A one-dimensional cluster ABCD with contact forces

The real line holds one particle A of mass 9, one particle B of mass 1, one particle C of mass 1 and one particle D of mass 1. H = Σpᵢ²/2mᵢ + Σgᵢⱼδ(xᵢ − xⱼ) over six pairs (ħ = 1), where g(AB) = −2, g(AC) = −4, g(AD) = −1, g(BC) = −1, g(BD) = −2 and g(CD) = −3. Is ABCD stable, and where is the bottom E of its spectrum?

Decimal bounds, including those on the margin of stability, are rounded outwards (lower ones down, upper ones up). Percentages come from the printed bounds.

A pair of reduced mass μ has the cusp exp(−κ|x|), with κ = −μg: κ(AB) = 2 × 9/10 = 9/5, κ(AC) = 4 × 9/10 = 18/5, κ(AD) = 1 × 9/10 = 9/10, κ(BC) = 1 × 1/2 = 1/2, κ(BD) = 2 × 1/2 = 1 and κ(CD) = 3 × 1/2 = 3/2. So AB is bound at −½ × 9/5 × 2 = −9/5, AC is bound at −½ × 18/5 × 4 = −36/5, AD is bound at −½ × 9/10 × 1 = −9/20, BC is bound at −½ × 1/2 × 1 = −1/4, BD is bound at −½ × 1 × 2 = −1 and CD is bound at −½ × 3/2 × 3 = −9/4.

Hall–Post: the internal kinetic energy is the sum of the pairs' relative ones with weights (mᵢ + mⱼ)/12, and each weight divides that pair's energy. That gives E ≥ −(9/5)/(5/6) − (36/5)/(5/6) − (9/20)/(5/6) − (1/4)/(1/6) − 1/(1/6) − (9/4)/(1/6) = −1617/50 = −32.3400.

Barta: E is at least the least Hψ/ψ of any positive ψ. The product ψ of the six cusps cancels every δ, and decays in each gap at the rate a = Σκ of the pairs spanning it. With vᵢ = −∂ᵢ ln ψ/mᵢ, the twelve orderings up to reflection have
ordering | a | v | Hψ/ψ = −Σ½mv² | probability
ABCD | 63/10, 6, 17/5 | −7/10, 3/10, 13/5, 17/5 | −1141/100 | 0.0728
ABDC | 63/10, 6, 28/5 | −7/10, 3/10, 2/5, 28/5 | −1801/100 | 0.0442
ACBD | 63/10, 47/10, 17/5 | −7/10, 8/5, 13/10, 17/5 | −1011/100 | 0.0930
ACDB | 63/10, 47/10, 33/10 | −7/10, 8/5, 7/5, 33/10 | −991/100 | 0.0958
ADBC | 63/10, 79/10, 28/5 | −7/10, −8/5, 23/10, 28/5 | −2181/100 | 0.0336
ADCB | 63/10, 79/10, 33/10 | −7/10, −8/5, 23/5, 33/10 | −1951/100 | 0.0570
BACD | 33/10, 6, 17/5 | −33/10, −3/10, 13/5, 17/5 | −1501/100 | 0.1390
BADC | 33/10, 6, 28/5 | −33/10, −3/10, 2/5, 28/5 | −2161/100 | 0.0844
BCAD | 33/10, 79/10, 17/5 | −33/10, −23/5, 1/2, 17/5 | −2293/100 | 0.1056
BDAC | 33/10, 47/10, 28/5 | −33/10, −7/5, −1/10, 28/5 | −443/20 | 0.1078
CABD | 28/5, 47/10, 17/5 | −28/5, 1/10, 13/10, 17/5 | −447/20 | 0.1046
CBAD | 28/5, 79/10, 17/5 | −28/5, −23/10, 1/2, 17/5 | −2523/100 | 0.0622
The least value, in CBAD, proves E ≥ −2523/100 = −25.2300. The probabilities go as 1/Πa, and averaging with their unrounded values gives E ≤ −17.9877.

The v need not be a gradient. Squaring ∂ᵢ + mᵢvᵢ proves E ≥ −max Σ½mv² whenever the separation speeds of two neighbours, before and after their exchange, add up to at least −2g: 4 for AB, 8 for AC, 2 for AD, 2 for BC, 4 for BD and 6 for CD. The optimum rounds to this, with v reversed and negated in mirror images.
ordering | v | Σ½mv²
ABCD | −0.89, 0.45, 2.94, 4.6 | 18.5675
ABDC | −0.79, 0.52, 1.14, 5.48 | 18.60865
ACBD | −0.96, 2.39, 1.9, 4.41 | 18.5323
ACDB | −0.99, 2.13, 2.63, 4.12 | 18.62455
ADBC | −0.7, −1.1, 2.28, 5.14 | 18.619
ADCB | −0.74, −1.17, 4.33, 3.47 | 18.54355
BACD | −3.1, −0.44, 3.02, 4.09 | 18.60045
BADC | −2.98, −0.29, 0.31, 5.24 | 18.5955
BCAD | −3.18, −4.06, 0.48, 2.91 | 18.56885
BDAC | −3.39, −1.41, −0.01, 4.87 | 18.599
CABD | −4.7, −0.05, 1.54, 3.56 | 18.57885
CBAD | −4.85, −1.97, 0.44, 2.84 | 18.6057
In BACD, for instance, BA has 2.66 + 1.34 = 4 with ABCD, AC has 3.46 + 4.54 = 8 with BCAD and CD has 1.07 + 4.93 = 6 with BADC. Hence E ≥ −18.62455.

For an upper bound, let the rate in a gap depend freely on the two groups that it separates: a = 7.1 for A–BCD, 3.3 for B–ACD, 5.2 for C–ABD, 3.6 for D–ABC, 6.4 for AB–CD, 5.2 for AC–BD and 7.6 for AD–BC.
ordering | probability, rounded to sum to 1 | v | Σ½mv² | contacts Σga
ABCD | 0.0630 | −71/90, 0.7, 2.8, 3.6 | 13.45 | −14.2 − 6.4 − 10.8 = −31.4
ABDC | 0.0436 | −71/90, 0.7, 1.2, 5.2 | 17.29 | −14.2 − 12.8 − 15.6 = −42.6
ACBD | 0.0775 | −71/90, 1.9, 1.6, 3.6 | 12.37 | −28.4 − 5.2 − 7.2 = −40.8
ACDB | 0.0845 | −71/90, 1.9, 1.9, 3.3 | 11.86 | −28.4 − 15.6 − 6.6 = −50.6
ADBC | 0.0367 | −71/90, −0.5, 2.4, 5.2 | 19.33 | −7.1 − 15.2 − 5.2 = −27.5
ADCB | 0.0578 | −71/90, −0.5, 4.3, 3.3 | 17.62 | −7.1 − 22.8 − 3.3 = −33.2
BACD | 0.1354 | −3.3, −31/90, 2.8, 3.6 | 16.38 | −6.6 − 25.6 − 10.8 = −43
BADC | 0.0938 | −3.3, −31/90, 1.2, 5.2 | 20.22 | −6.6 − 6.4 − 15.6 = −28.6
BCAD | 0.1141 | −3.3, −4.3, 4/9, 3.6 | 22.06 | −3.3 − 30.4 − 3.6 = −37.3
BDAC | 0.1154 | −3.3, −1.9, 0, 5.2 | 20.77 | −6.6 − 5.2 − 20.8 = −32.6
CABD | 0.1058 | −5.2, 0, 1.6, 3.6 | 21.28 | −20.8 − 10.4 − 7.2 = −38.4
CBAD | 0.0724 | −5.2, −2.4, 4/9, 3.6 | 23.77 | −5.2 − 15.2 − 3.6 = −24
The unrounded entries give E ≤ −18.2372, and sums of 3, 8 and 24 such functions give −18.2946, −18.3523 and −18.3798 (0.98 s).

Against E ≤ −18.3798, relative gaps are 76% for Hall–Post, 37% for Barta and 1.1% for the unrounded v, whose bound is −18.5872 (20 ms). Uncertified, the optimum's multipliers (and the trial state) give probability 0.132 (0.137) to BACD, 0.130 (0.121) to BCAD and 0.120 (0.116) to BDAC, the trial state's three likeliest orderings, while ⟨δ⟩ is 2.60 (2.61) for AB, 4.11 (4.07) for AC, 2.39 (2.47) for AD, 1.99 (1.96) for BC, 1.92 (1.91) for BD and 2.44 (2.35) for CD.

The same bound on the fragments gives thresholds of at least −12.1833 for B + ACD, at least −10.4374 for D + ABC, −41/5 for AC + BD, at least −4.3088 for C + ABD, at least −4.3004 for A + BCD, −81/20 for AB + CD and −7/10 for AD + BC. So ABCD is stable, by at least 6.1965, or about 34% of |E|.